The vorticity at which a superconducting disc nucleates in a non-uniform field

The linearized Ginzburg–Landau operator H = (−i∇ − A)² acts on the continuum disc r < 1, with ∂ψ/∂r = −½ψ at r = 1. The field is B = 6 + 4r², so A_φ = 3r + r³. Which angular factor e^(imφ) has the lowest level E, and what is E?

Bounds are rounded outwards (lower ones down, upper ones up). Gaps come from the printed numbers.

The enclosed flux is Φ = 3r² + r⁴ quanta, and sector m has the potential (m − Φ)²/r². Since 0 ≤ Φ ≤ 4, any m < 0 or m > 4 has a higher potential everywhere than the nearer of those two, and can't be lowest. Put x = r² and write the radial function as r^|m| f(x). For f > 0 obeying the boundary conditions, a sector's lowest level lies within the range of Hf/f (Barta). When its numerator and denominator are expanded in x^j(1 − x)^(n − j), with n the larger degree, Hf/f is a weighted mean of the ratios of their coefficients. Numerical solutions suggest separating the sectors at 5.16.

m = 1: Hf = −4x f″ − 8f′ − (6 − 7x − 6x² − x³)f, with f′(1) = −(3/4)f(1).
  f = 54 − 75x + 51x² − 17x³ + 3x⁴, f′ = −75 + 102x − 51x² + 12x³,
  Hf/f = (276 − 396x + 309x² − 177x³ + 94x⁴ − 30x⁵ + x⁶ + 3x⁷)/(54 − 75x + 51x² − 17x³ + 3x⁴).
The ratios are 276/54 ≈ 5.11, 1536/303 ≈ 5.07, 3729/735 ≈ 5.07, 5088/1003 ≈ 5.07, 4216/835 ≈ 5.05, 2136/426 ≈ 5.01, 616/124 ≈ 4.97, 80/16 ≈ 5.00, all below 5.16.

m = 0: Hf = −4x f″ − 4f′ + (9x + 6x² + x³)f, with f′(1) = −(1/4)f(1).
  f = 24 − 34x + 23x² − 6x³ + x⁴, f′ = −34 + 46x − 18x² + 4x³,
  Hf/f = (136 − 152x + 54x² − 37x³ + 50x⁴ − 4x⁵ + x⁷)/(24 − 34x + 23x² − 6x³ + x⁴).
The ratios are 136/24 ≈ 5.67, 800/134 ≈ 5.97, 1998/323 ≈ 6.19, 2713/439 ≈ 6.18, 2162/367 ≈ 5.89, 1040/191 ≈ 5.45, 304/58 ≈ 5.24, 48/8 ≈ 6.00, all above 5.16.

m = 2: Hf = −4x f″ − 12f′ − (12 − 5x − 6x² − x³)f, with f′(1) = −(5/4)f(1).
  f = 100 − 144x + 95x² − 32x³ + 5x⁴, f′ = −144 + 190x − 96x² + 20x³,
  Hf/f = (528 − 812x + 660x² − 385x³ + 206x⁴ − 72x⁵ − 2x⁶ + 5x⁷)/(100 − 144x + 95x² − 32x³ + 5x⁴).
The ratios are 528/100 ≈ 5.280, 2884/556 ≈ 5.187, 6876/1331 ≈ 5.166, 9215/1783 ≈ 5.168, 7506/1447 ≈ 5.187, 3744/713 ≈ 5.251, 1056/198 ≈ 5.333, 128/24 ≈ 5.333, all above 5.16.

m = 3: Hf = −4x f″ − 16f′ − (18 − 3x − 6x² − x³)f, with f′(1) = −(7/4)f(1).
  f = 23 − 37x + 24x² − 6x³, f′ = −37 + 48x − 18x²,
  Hf/f = (178 − 225x + 27x² − 19x³ + 89x⁴ − 12x⁵ − 6x⁶)/(23 − 37x + 24x² − 6x³).
The ratios are 178/23 ≈ 7.739, 843/101 ≈ 8.347, 1572/184 ≈ 8.543, 1399/180 ≈ 7.772, 614/101 ≈ 6.079, 160/31 ≈ 5.161, 32/4 ≈ 8.000, all above 5.16.

m = 4: Hf = −4x f″ − 20f′ − (24 − x − 6x² − x³)f, with f′(1) = −(9/4)f(1).
  f = 25 − 37x + 20x² − 4x³, f′ = −37 + 40x − 12x²,
  Hf/f = (140 − 47x − 31x² − 81x³ + 79x⁴ − 4x⁵ − 4x⁶)/(25 − 37x + 20x² − 4x³).
The ratios are 140/25 ≈ 5.60, 793/113 ≈ 7.02, 1834/210 ≈ 8.73, 2125/206 ≈ 10.32, 1280/113 ≈ 11.33, 392/33 ≈ 11.88, 52/4 ≈ 13.00, all above 5.16.

So the ground state has m = 1. Polynomials fitted to flatten Hf/f about the numerical energies, checked exactly, for it and for m = 2, which lies about 0.191 higher:
degree | E ≥ | E ≤ | m = 2 level ≥ | ≤ | E's gap/splitting | seconds
3 | 4.75 | 5.31 | 4.95 | 5.50 | 2.9 | 0.01
4 | 5.040 | 5.056 | 5.233 | 5.245 | 0.084 | 0.01
6 | 5.04699 | 5.04753 | 5.23851 | 5.23892 | 0.0028 | 0.03
8 | 5.04725569 | 5.04725663 | 5.2387146 | 5.2387164 | 4.9e-6 | 0.03

The candidate sectors' lowest levels are about 5.859 (m = 0), 5.0473 (m = 1), 5.2387 (m = 2), 7.139 (m = 3) and 10.988 (m = 4). The commutator bound H ≥ B would claim 6, which is false here: it omits a boundary term.

The lowest sector as B is scaled:
factor | m | lower | upper
0.3 | 0 | 1.4274 | 1.4275
0.55 | 0 | 2.6305 | 2.6306
0.85 | 1 | 4.1512 | 4.1513
1 | 1 | 5.0472 | 5.0473
1.1 | 2 | 5.5630 | 5.5631